Temple and Lehmann bounds for the logarithmic potential for strangeonium in the d wave

In the continuum in three dimensions, H = −2∇² + V(r), in GeV and GeV⁻¹, for two quarks of mass 0.5, with V(r) = 0.75 ln r. Bound the lowest level E with ℓ = 2, using N-term polynomials in r times r³ e^(−0.4r) or in r² times r³ e^(−0.025r²) as reduced radial functions. Errors are relative to the kinetic energy.

Bounds are rounded outwards (lower ones down, upper ones up), and Temple's parameter ρ is rounded down. Errors and the gap come from the printed numbers.

Temple's bound, E ≥ ⟨H⟩ − σ²/(ρ − ⟨H⟩) with σ² = ⟨H²⟩ − ⟨H⟩², follows from (H − E)(H − ρ) ≥ 0. It needs a ρ above ⟨H⟩ and no higher than the rest of this sector's spectrum. Interval arithmetic shows V + 12/r² ≥ 2.3829 + 0.0512392608/sinh²(0.084r) − 1.1548357632 sech²(0.084r). That Pöschl–Teller potential, a constant plus 2[α²s(s − 1)/sinh²(αr) − α²b(b + 1) sech²(αr)] with α = 0.084, s = 2.47 and b = 8.56, adds 2[−α²(b − s − 2n)²] to that constant for n nodes. It therefore has its second level at 2.3829 + 2[−(0.084·4.09)²] ≈ 2.1468, so take ρ = 2.14. For reference, node counting gives 1.877792451 < E < 1.877792452, with a kinetic energy near 0.375. The tables give the N-term Ritz upper bound, that state's variance and Temple bound, and Lehmann's lower bound. Brackets give errors from the middle of the node count's interval.

For u = r³ e^(−0.4r), Hu/u = 4.8/r − 0.32 + 0.75 ln r. ⟨1/r⟩ = 2/15 ≈ 0.133333 and ⟨ln r⟩ ≈ 2.09593, so ⟨H⟩ ≈ 1.8919459. The square is 23.04/r² − 3.072/r + 0.1024 + 0.5625 ln²(r) + 7.2 ln(r)/r − 0.48 ln r, so ⟨H²⟩ ≈ 0.4915200 − 0.4096000 + 0.1024000 + 2.5573831 + 1.8520908 − 1.0060454 ≈ 3.5877485 and σ² ≈ 0.0082892. Temple subtracts 0.0082892/0.24805 ≈ 0.03342.
With u normalized and ru added, the matrices of 1, H and H² are S ≈ [[1, 8.75], [8.75, 87.5]], H ≈ [[1.89195, 16.692], [16.692, 171.123]] and G ≈ [[3.58775, 31.9035], [31.9035, 336.197]]. From the unrounded entries, Ritz's equation is λ² − 4.073892λ + 4.126395 ≈ 0. Lehmann's bound, the best Temple bound in the span, is the root below ρ of det(G − ρH − λ(H − ρS)), here λ² − 4.849108λ + 5.569605 ≈ 0.
N | Ritz | its σ² | its Temple bound | Lehmann
1 | 1.892 (3.8%) | 0.00829 | 1.858 (5.3%) | 1.858 (5.3%)
2 | 1.8862 (2.2%) | 0.0114 | 1.841 (9.8%) | 1.8688 (2.4%)
3 | 1.8810 (0.86%) | 0.00343 | 1.867 (2.9%) | 1.8764 (0.37%)
4 | 1.87802 (0.061%) | 0.000189 | 1.87729 (0.13%) | 1.87747 (0.086%)
6 | 1.877825 (0.0087%) | 0.0000968 | 1.87745 (0.091%) | 1.87765 (0.038%)
8 | 1.87779278 (0.000088%) | 5.43×10⁻⁷ | 1.8777907 (0.00047%) | 1.8777907 (0.00047%)
At N = 8 (0.2 s), the Ritz state's innermost 1% of probability carries 30% of σ², and its outermost 1% carries 46%. The node count's ρ = 2.158 would take Lehmann's bound to 1.8777910 (0.00039%).

For u = r³ e^(−0.025r²), Hu/u = 0.7 − 0.005r² + 0.75 ln r. ⟨r²⟩ = 70 and ⟨ln r⟩ ≈ 2.04944446, so ⟨H⟩ ≈ 1.8870833. The square is 0.49 − 0.007r² + 0.000025r⁴ + 0.5625 ln²(r) + 1.05 ln r − 0.0075r² ln r, so ⟨H²⟩ ≈ 0.49000000 − 0.49000000 + 0.15750000 + 2.40908176 + 2.15191668 − 1.15095834 ≈ 3.5675401 and σ² ≈ 0.006457. Temple subtracts 0.006457/0.2529 ≈ 0.02553.
Adding r²u gives S ≈ [[1, 70], [70, 6300]], H ≈ [[1.88708, 132.596], [132.596, 12388.6]] and G ≈ [[3.56754, 251.715], [251.715, 24521.1]]. From the unrounded entries, Ritz's equation is λ² − 4.0813095λ + 4.1405091 ≈ 0. Lehmann's is λ² − 4.329947λ + 4.595057 ≈ 0.
N | Ritz | its σ² | its Temple bound | Lehmann
1 | 1.8871 (2.5%) | 0.00646 | 1.861 (4.5%) | 1.861 (4.5%)
2 | 1.8866 (2.3%) | 0.00642 | 1.861 (4.5%) | 1.861 (4.5%)
3 | 1.8795 (0.46%) | 0.002295 | 1.8706 (1.9%) | 1.8732 (1.2%)
4 | 1.8789 (0.30%) | 0.00174 | 1.8722 (1.5%) | 1.8733 (1.2%)
6 | 1.87805 (0.069%) | 0.000639 | 1.8756 (0.58%) | 1.8759 (0.50%)
8 | 1.877875 (0.022%) | 0.000286 | 1.8767 (0.29%) | 1.87689 (0.24%)
At N = 8 (0.9 s), the Ritz state's innermost 1% of probability carries 57% of σ², and its outermost 1% carries 7%.

With ρ = 2.14, the tables give at best 1.8777907 ≤ E ≤ 1.87779278, a gap of 0.00055%.